Two-dimensional He₂³⁺ at a bond length of 0.15, odd in z: a lower bound from the local energy, built term by term

An electron moves in the xz plane around two fixed nuclei on the z axis: A, of charge 2, at z = −0.075, and B, of charge 2, at z = 0.075. Its distances are a from A and b from B. E is the lowest level that is odd in z. In atomic units, without the constant Coulomb energy between A and B,
  H = −∇²/2 + V, with V = −2/a − 2/b.
A large variational calculation gives E ≈ −3.99122 (computed), and the continuum for this symmetry starts at 0. The task is to prove a lower bound without a basis set.

The configurations are |a − b| ≤ 0.15 ≤ a + b. Let c = (a² + b² − 0.0225)/(2ab), the cosine of the angle between the directions to A and B. Also z = (a² − b²)/0.3. The lowest state is unique and has no nodes beyond those that its symmetry forces, so it is χ times a function of a and b that is symmetric in a and b, where χ = z. As ∇²χ = 0, ∇²(χf) = χΔf, where Δf = ∇²f + 2∇χ·∇f/χ. Then
  |∇a|² = 1, |∇b|² = 1, ∇a·∇b = c, Δa = 3/(20az) + 3/a, Δb = 3/b − 3/(20bz).

The local energy of φ = χ exp(−S) is
  W = Hφ/φ = V + ΔS/2 − |∇S|²/2.
For any state ψ of this form, integration by parts gives ⟨ψ|H − W|ψ⟩ = ∫|∇ψ − ψ∇φ/φ|²/2 ≥ 0, so E ≥ inf W (Barta's inequality). Here S must be finite inside the region. It may have cusps, but no kink across a line, which would add a delta function to W. W is concave in the coefficients of S, so optimizing them is a convex problem with one constraint for each configuration, and only a few constraints are active. Adding a multiple of f to S changes W at the rate Δf/2 − ∇S·∇f. It can raise the best bound by at most its coefficient times the sum of these rates, weighted by the active constraints' Lagrange multipliers. Limits are for ε → 0⁺. Where W diverges, the constraint is that its leading coefficient is not negative, and the rates are those of that coefficient. The rates use the printed coefficients. Multipliers and optimized values are only computed. The multipliers add up to 1, apart from those where W diverges, and negligible ones are left out. “Proved” means that W ≥ the bound, with its denominators cleared, was verified rigorously for all configurations by Bernstein subdivision. Proved bounds are rounded down, and the gaps and their percentages come from the bounds and E as printed.

Start with S = α(a + b), for which
  W = 3α/(40az) − 3α/(40bz) + (3α − 4)/(2a) + (3α − 4)/(2b) − α² − α²c.
With α = 4, E ≥ −32 is proved, which leaves a gap of 28 to the computed E.
At the optimum, the active constraints are:
  (1) a = 1/ε + 0.15, b = 1/ε (far away, on the axis, on the side of B): W → −2α², multiplier 1
  (2) a = 0.15 + ε, b = ε (at B): εW → α/2 − 2, multiplier 32

Each new term comes from a scan of simple ones, with constants sized from the variational wave function. Every candidate in turn is added, with all the coefficients roughly optimized, and one is picked by how much of the gap it closes, with a penalty for a long Δf. The other candidates shown are sampled afterwards, favouring those that gain, but leaving out any that beat it or nearly tie. Pairs of the candidates shown are tried too, though some may be skipped. A pair is kept only if it looks clearly better than those tried that include the term picked and have no tiny coefficient. The search also tries dropping a term that it added earlier, or changing any constant in it. These tries are reported only when they are adopted.

Round 1. About 35 candidates are tried for a term βf, including these:
  f = b/(2 + a) + a/(2 + b), Δf = −3/(20bz(2 + a)) + 3/(b(2 + a)) − 3b/(20az(2 + a)²) − 3b/(a(2 + a)²) − 2c/(2 + a)² + 2b/(2 + a)³ + 3/(20az(2 + b)) + 3/(a(2 + b)) + 3a/(20bz(2 + b)²) − 3a/(b(2 + b)²) − 2c/(2 + b)² + 2a/(2 + b)³.
  f = ln(0.5 + a + b), Δf = 3/(20az(0.5 + a + b)) − 3/(20bz(0.5 + a + b)) + 3/(a(0.5 + a + b)) + 3/(b(0.5 + a + b)) − 2(1 + c)/(0.5 + a + b)².
  f = a²/(2 + a) + b²/(2 + b), Δf = 3/(10z(2 + a)) + 8/(2 + a) − 3a/(20z(2 + a)²) − 7a/(2 + a)² + 2a²/(2 + a)³ − 3/(10z(2 + b)) + 8/(2 + b) + 3b/(20z(2 + b)²) − 7b/(2 + b)² + 2b²/(2 + b)³.
  f = ln(a + b), Δf = 3/(20az(a + b)) − 3/(20bz(a + b)) + 3/(a(a + b)) + 3/(b(a + b)) − 2(1 + c)/(a + b)².
  f = (a − b)², Δf = 3a/(10bz) − 3b/(10az) + 16 − 6a/b − 6b/a − 4c.
  f = (a − b)²/(0.05 + (a − b)²), Δf = (27 − 1780a² + 3560ab − 1780b²)/(10ab(1 + 20a² − 40ab + 20b²)³).
With all the coefficients optimized again:
  f | rates at (1), (2) | weighted sum | best β | bound
  b/(2 + a) + a/(2 + b) | 0, 0.21 | 6.7 | 14 | −9.4
  ln(0.5 + a + b) | 0, 0.77 | 25 | 2.4 | −6.2
  a²/(2 + a) + b²/(2 + b) | −16, 0 | −16 | −5.0 | −9.7
  ln(a + b) | 0, 3.3 | 110 | 0.41 | −4.5
  (a − b)² | 0, −0.15 | −4.8 | −1.5 | −25.0
  (a − b)²/(0.05 + (a − b)²) | 0, −1.4 | −45 | −0.099 | −27.6
Keep ln(a + b), so that S = α(a + b) + β ln(a + b).
With β = 0.41 and α = 1.3, E ≥ −4.52 is proved, which leaves a gap of 0.53.
At the optimum, the active constraints are:
  (1) a = 0.55, b = 0.4 (on the axis, on the side of B): multiplier 1
  (2) a = 0.15 + ε, b = ε (at B): εW → α/2 + 10β/3 − 2, multiplier 0.81
Constraint (1) lies on a = 0.15 + b, where
  W = (3α − 4)/(2b) + 10(3α − 4)/(3 + 20b) + 60α/((3 + 20b)(3 + 40b)) + 60β/((3 + 20b)(3 + 40b)(0.15 + 2b)) + 30β/((3 + 20b)(0.15 + 2b)) − 3α/(b(3 + 40b)) − 3β/(b(3 + 40b)(0.15 + 2b)) + 3β/(2b(0.15 + 2b)) − 2β/(0.15 + 2b)² − (2α + 2β/(0.15 + 2b))²/2.

Round 2. About 35 candidates are tried for a term γf, including these:
  f = ln(2 + a²) + ln(2 + b²), Δf = 3/(10z(2 + a²)) + 8/(2 + a²) − 4a²/(2 + a²)² − 3/(10z(2 + b²)) + 8/(2 + b²) − 4b²/(2 + b²)².
  f = (a − b)².
  f = 1/(a + b), Δf = −1/(ab(a + b)).
  f = ab/(1 + a + b).
  f = a² + b², Δf = 16. It makes ε²W → −8γ² at a = 1/ε + 0.15, b = 1/ε, so γ = 0.
With all the coefficients optimized again:
  f | rates at (1), (2) | weighted sum | best γ | bound
  ln(2 + a²) + ln(2 + b²) | 0.46, 0 | 0.46 | 0.55 | −4.26
  (a − b)² | −0.10, −0.15 | −0.22 | −0.28 | −4.43
  1/(a + b) | 5.3, −22 | −13 | −0.044 | −4.08
  ab/(1 + a + b) | 0.042, 0.065 | 0.095 | 2.3 | −4.33
Keep 1/(a + b), so that S = α(a + b) + β ln(a + b) + γ/(a + b).
With γ = −0.044, β = 0.14 and α = 1.4, E ≥ −4.082 is proved, which leaves a gap of 0.091.
At the optimum, the active constraints are:
  (1) a = 0.64, b = 0.49 (on the axis, on the side of B): multiplier 0.96
  (2) a = 0.188, b = 0.038 (on the axis, on the side of B): multiplier 0.04

Round 3. About 35 candidates are tried for a term δf, including these:
  f = ab, Δf = −3a/(20bz) + 3b/(20az) + 3a/b + 3b/a + 2c. It makes ε²W → −2δ² at a = 1/ε + 0.15, b = 1/ε, so δ = 0.
  f = a² + b². It makes ε²W → −8δ² at a = 1/ε + 0.15, b = 1/ε, so δ = 0.
  f = ln(0.5 + a + b).
  f = ab/(1 + a + b).
  f = ln(1 + a + b), Δf = 3/(20az(1 + a + b)) − 3/(20bz(1 + a + b)) + 3/(a(1 + a + b)) + 3/(b(1 + a + b)) − 2(1 + c)/(1 + a + b)².
  f = (a − b)²/(0.05 + (a − b)²).
  f = a²/(0.2 + a²) + b²/(0.2 + b²), Δf = (151 + 755a² + 755b² + 4000a⁴ − 4225a²b² + 4000b⁴)(2 + 5a² + 5b²)/(4(1 + 5a²)³(1 + 5b²)³).
With all the coefficients optimized again:
  f | rates at (1), (2) | weighted sum | best δ | bound
  ln(0.5 + a + b) | −1.30, 26.5 | −0.19 | −0.12 | −4.055
  ab/(1 + a + b) | −0.065, 3.1 | 0.062 | 1.2 | −4.011
  ln(1 + a + b) | −0.86, 17 | −0.15 | −0.10 | −4.063
  (a − b)²/(0.05 + (a − b)²) | −0.68, −30 | −1.9 | −0.015 | −4.053
  a²/(0.2 + a²) + b²/(0.2 + b²) | −2.8, 20 | −1.9 | −0.020 | −4.051
Keep ab/(1 + a + b), so that S = α(a + b) + β ln(a + b) + γ/(a + b) + δab/(1 + a + b).
With δ = 1.19, γ = −0.034, β = 0.2073 and α = 1.095, E ≥ −4.0113 is proved, which leaves a gap of 0.020.
At the optimum, the active constraints are:
  (1) a = 0.72, b = 0.57 (on the axis, on the side of B): multiplier 0.72
  (2) a = 0.47, b = 0.32 (on the axis, on the side of B): multiplier 0.23
  (3) a = 0.11, b = 0.11 (in the midplane): multiplier 0.03
  (4) a = 0.19, b = 0.04 (on the axis, on the side of B): multiplier 0.02

Round 4. About 30 candidates are tried for a term ηf, including these:
  f = ab/(0.2 + ab), Δf = −(27 − 1600a² + 45ab − 1600b²)/(80ab(1 + 5ab)³).
  f = ab. It makes ε²W → −2η² at a = 1/ε + 0.15, b = 1/ε, so η = 0.
  f = (a − b)²/(0.05 + (a − b)²).
  f = ln(a² + b²), Δf = 16/(a² + b²) − 4a²/(a² + b²)² − 4b²/(a² + b²)² − 8abc/(a² + b²)².
Two more from the sample are left out, because their weighted sums of rates are unreliable.
With all the coefficients optimized again:
  f | rates at (1), (2), (3), (4) | weighted sum | best η | bound
  ab/(0.2 + ab) | −1.4, −0.43, 1.9, 18 | −0.69 | −0.0076 | −4.0086
  (a − b)²/(0.05 + (a − b)²) | −0.52, −1.4, 110, −28 | 2.0 | 0.0042 | −4.0098
  ln(a² + b²) | −4.5, −3.0, 190, 71 | 3.2 | 0.0051 | −4.0032
Keep ln(a² + b²), so that S = α(a + b) + β ln(a + b) + γ/(a + b) + δab/(1 + a + b) + η ln(a² + b²).
With η = 0.005, δ = 1.57, γ = −0.0304, β = 0.226 and α = 0.9956, E ≥ −4.0034 is proved, which leaves a gap of 0.012.

In all, S = 0.9956(a + b) + 0.226 ln(a + b) − 0.0304/(a + b) + 1.57ab/(1 + a + b) + 0.005 ln(a² + b²)
gives E ≥ −4.0034. The gap is 0.043% of the first one, and 0.31% of the binding energy. Optimized, all the terms give −4.0032, and leaving out one that was added earlier would give:
  without ln(a + b): −4.22
  without 1/(a + b): −4.23
  without ab/(1 + a + b): −4.063